A one-dimensional cluster ABCD with contact forces

The real line holds one particle A of mass 1, one particle B of mass 2, one particle C of mass 2 and a fixed centre D. H = Σpᵢ²/2mᵢ + Σgᵢⱼδ(xᵢ − xⱼ) over six pairs (ħ = 1), where g(AB) = 1, g(AC) = −2, g(AD) = −4, g(BC) = −1, g(BD) = −1 and g(CD) = −1. Is ABCD stable, and where is the bottom E of its spectrum?

Decimal bounds, including those on the margin of stability, are rounded outwards (lower ones down, upper ones up). Percentages come from the printed bounds.

A pair of reduced mass μ has the cusp exp(−κ|x|), with κ = −μg: κ(AB) = −1 × 2/3 = −2/3, κ(AC) = 2 × 2/3 = 4/3, κ(AD) = 4 × 1 = 4, κ(BC) = 1 × 1 = 1, κ(BD) = 1 × 2 = 2 and κ(CD) = 1 × 2 = 2. So AC is bound at −½ × 4/3 × 2 = −4/3, AD is bound at −½ × 4 × 4 = −8, BC is bound at −½ × 1 × 1 = −1/2, BD is bound at −½ × 2 × 1 = −1 and CD is bound at −½ × 2 × 1 = −1.

Share each particle's kinetic energy equally among its attractive pairs (two for A, two for B, three for C), which then have reduced masses μ(AC) = 3/2, μ(AD) = 2, μ(BC) = 12/5, μ(BD) = 4 and μ(CD) = 6. Dropping the AB repulsion leaves E ≥ −Σμg²/2 = −126/5 = −25.2000.

Barta: E is at least the least Hψ/ψ of any positive ψ. The product ψ of the six cusps cancels every δ, and decays in each gap at the rate a = Σκ of the pairs spanning it. With vᵢ = −∂ᵢ ln ψ/mᵢ, the twelve orderings up to reflection have
ordering | a | v | Hψ/ψ = −Σ½mv² | probability, rounded to sum to 1
ABCD | 14/3, 25/3, 8 | −14/3, −11/6, 1/6, 0 | −257/18 | 0.0281
ABDC | 14/3, 25/3, 13/3 | −14/3, −11/6, 0, 13/6 | −341/18 | 0.0519
ACBD | 14/3, 19/3, 8 | −14/3, −5/6, −5/6, 0 | −221/18 | 0.0370
ACDB | 14/3, 19/3, 7/3 | −14/3, −5/6, 0, 7/6 | −233/18 | 0.1269
ADBC | 14/3, 14/3, 13/3 | −14/3, 0, 1/6, 13/6 | −281/18 | 0.0927
ADCB | 14/3, 14/3, 7/3 | −14/3, 0, 7/6, 7/6 | −245/18 | 0.1722
BACD | 7/3, 25/3, 8 | −7/6, −6, 1/6, 0 | −349/18 | 0.0563
BADC | 7/3, 25/3, 13/3 | −7/6, −6, 0, 13/6 | −433/18 | 0.1038
BCAD | 7/3, 14/3, 8 | −7/6, −7/6, −10/3, 0 | −149/18 | 0.1005
BDAC | 7/3, 19/3, 13/3 | −7/6, 0, 2, 13/6 | −145/18 | 0.1366
CABD | 13/3, 19/3, 8 | −13/6, −2, −5/6, 0 | −133/18 | 0.0399
CBAD | 13/3, 14/3, 8 | −13/6, −1/6, −10/3, 0 | −185/18 | 0.0541
The least value, in BADC, proves E ≥ −433/18 ≥ −24.0556. The probabilities go as 1/Πa, and averaging with their unrounded values gives E ≤ −13.6448.

The v need not be a gradient. Squaring ∂ᵢ + mᵢvᵢ proves E ≥ −max Σ½mv² whenever the separation speeds of two neighbours, before and after their exchange, add up to at least −2g: −2 for AB, 4 for AC, 8 for AD, 2 for BC, 2 for BD and 2 for CD. The centre D keeps v = 0. The optimum rounds to this, with v reversed and negated in mirror images.
ordering | v | Σ½mv²
ABCD | −4.55, −2, −0.14, 0 | 14.37085
ABDC | −3.9, −1.8, 0, 1.86 | 14.3046
ACBD | −4.91, −1.14, −1, 0 | 14.35365
ACDB | −5.08, −0.62, 0, 1 | 14.2876
ADBC | −4.21, 0, 0.2, 2.33 | 14.33095
ADCB | −4.66, 0, 1.38, 1.25 | 14.3247
BACD | −0.69, −5.24, −0.35, 0 | 14.3274
BADC | −0.63, −4.73, 0, 1.65 | 14.30585
BCAD | −1.68, −2.45, −3.34, 0 | 14.4027
BDAC | −1.05, 0, 3.27, 2.81 | 14.34505
CABD | −3.07, −2.84, −0.95, 0 | 14.3602
CBAD | −2.67, 0.1, −3.79, 0 | 14.32095
In BADC, for instance, BA has −4.1 + 2.1 = −2 with ABDC, AD has 4.73 + 3.27 = 8 with BDAC and DC has 1.65 + 0.35 = 2 with BACD. Hence E ≥ −14.4027.

For an upper bound, let the rate in a gap depend freely on the two groups that it separates: a = 4.6 for A–BCD, 2.2 for B–ACD, 4.4 for C–ABD, 8.7 for D–ABC, 7.5 for AB–CD, 7.1 for AC–BD and 5.3 for AD–BC.
ordering | probability, rounded to sum to 1 | v | Σ½mv² | contacts Σga
ABCD | 0.0305 | −4.6, −1.45, −0.6, 0 | 13.04 | 4.6 − 7.5 − 8.7 = −11.6
ABDC | 0.0604 | −4.6, −1.45, 0, 2.2 | 17.52 | 4.6 − 7.5 − 4.4 = −7.3
ACBD | 0.0323 | −4.6, −1.25, −0.8, 0 | 12.78 | −9.2 − 7.1 − 8.7 = −25
ACDB | 0.1276 | −4.6, −1.25, 0, 1.1 | 13.35 | −9.2 − 7.1 − 2.2 = −18.5
ADBC | 0.0854 | −4.6, 0, 0.45, 2.2 | 15.62 | −18.4 − 5.3 − 4.4 = −28.1
ADCB | 0.1709 | −4.6, 0, 1.55, 1.1 | 14.19 | −18.4 − 5.3 − 2.2 = −25.9
BACD | 0.0639 | −1.1, −5.3, −0.6, 0 | 15.62 | 2.2 − 15 − 8.7 = −21.5
BADC | 0.1263 | −1.1, −5.3, 0, 2.2 | 20.10 | 2.2 − 30 − 4.4 = −32.2
BCAD | 0.0904 | −1.1, −1.55, −3.4, 0 | 9.393 | −2.2 − 10.6 − 34.8 = −47.6
BDAC | 0.1334 | −1.1, 0, 2.7, 2.2 | 9.695 | −2.2 − 28.4 − 8.8 = −39.4
CABD | 0.0337 | −2.2, −2.7, −0.8, 0 | 9.125 | −8.8 + 7.1 − 8.7 = −10.4
CBAD | 0.0452 | −2.2, −0.45, −3.4, 0 | 10.82 | −4.4 + 5.3 − 34.8 = −33.9
The unrounded entries give E ≤ −13.8625, and sums of 3, 8 and 24 such functions give −13.9020, −13.9669 and −14.0137 (1.1 s).

Against E ≤ −14.0137, relative gaps are 80% for shared kinetic energy, 72% for Barta and 2.2% for the unrounded v, whose bound is −14.3262 (30 ms). Dropping the AB repulsion lowers that to −15.782. Uncertified, the optimum's multipliers (and the trial state) give probability 0.161 (0.167) to ADCB, 0.179 (0.143) to BADC and 0.121 (0.132) to BDAC, the trial state's three likeliest orderings, while ⟨δ⟩ is 1.09 (1.26) for AB, 2.71 (2.53) for AC, 4.37 (4.28) for AD, 1.65 (1.64) for BC, 1.91 (2.02) for BD and 3.30 (3.40) for CD.

The same bound on the fragments gives thresholds of at least −13.1288 for B + ACD, −17/2 for AD + BC, at least −8.1176 for C + ABD, at least −3.3800 for A + BCD, −7/3 for AC + BD, at least −1.5643 for D + ABC and −1 for AB + CD. So ABCD is stable, by at least 0.8849, or about 6.3% of |E|.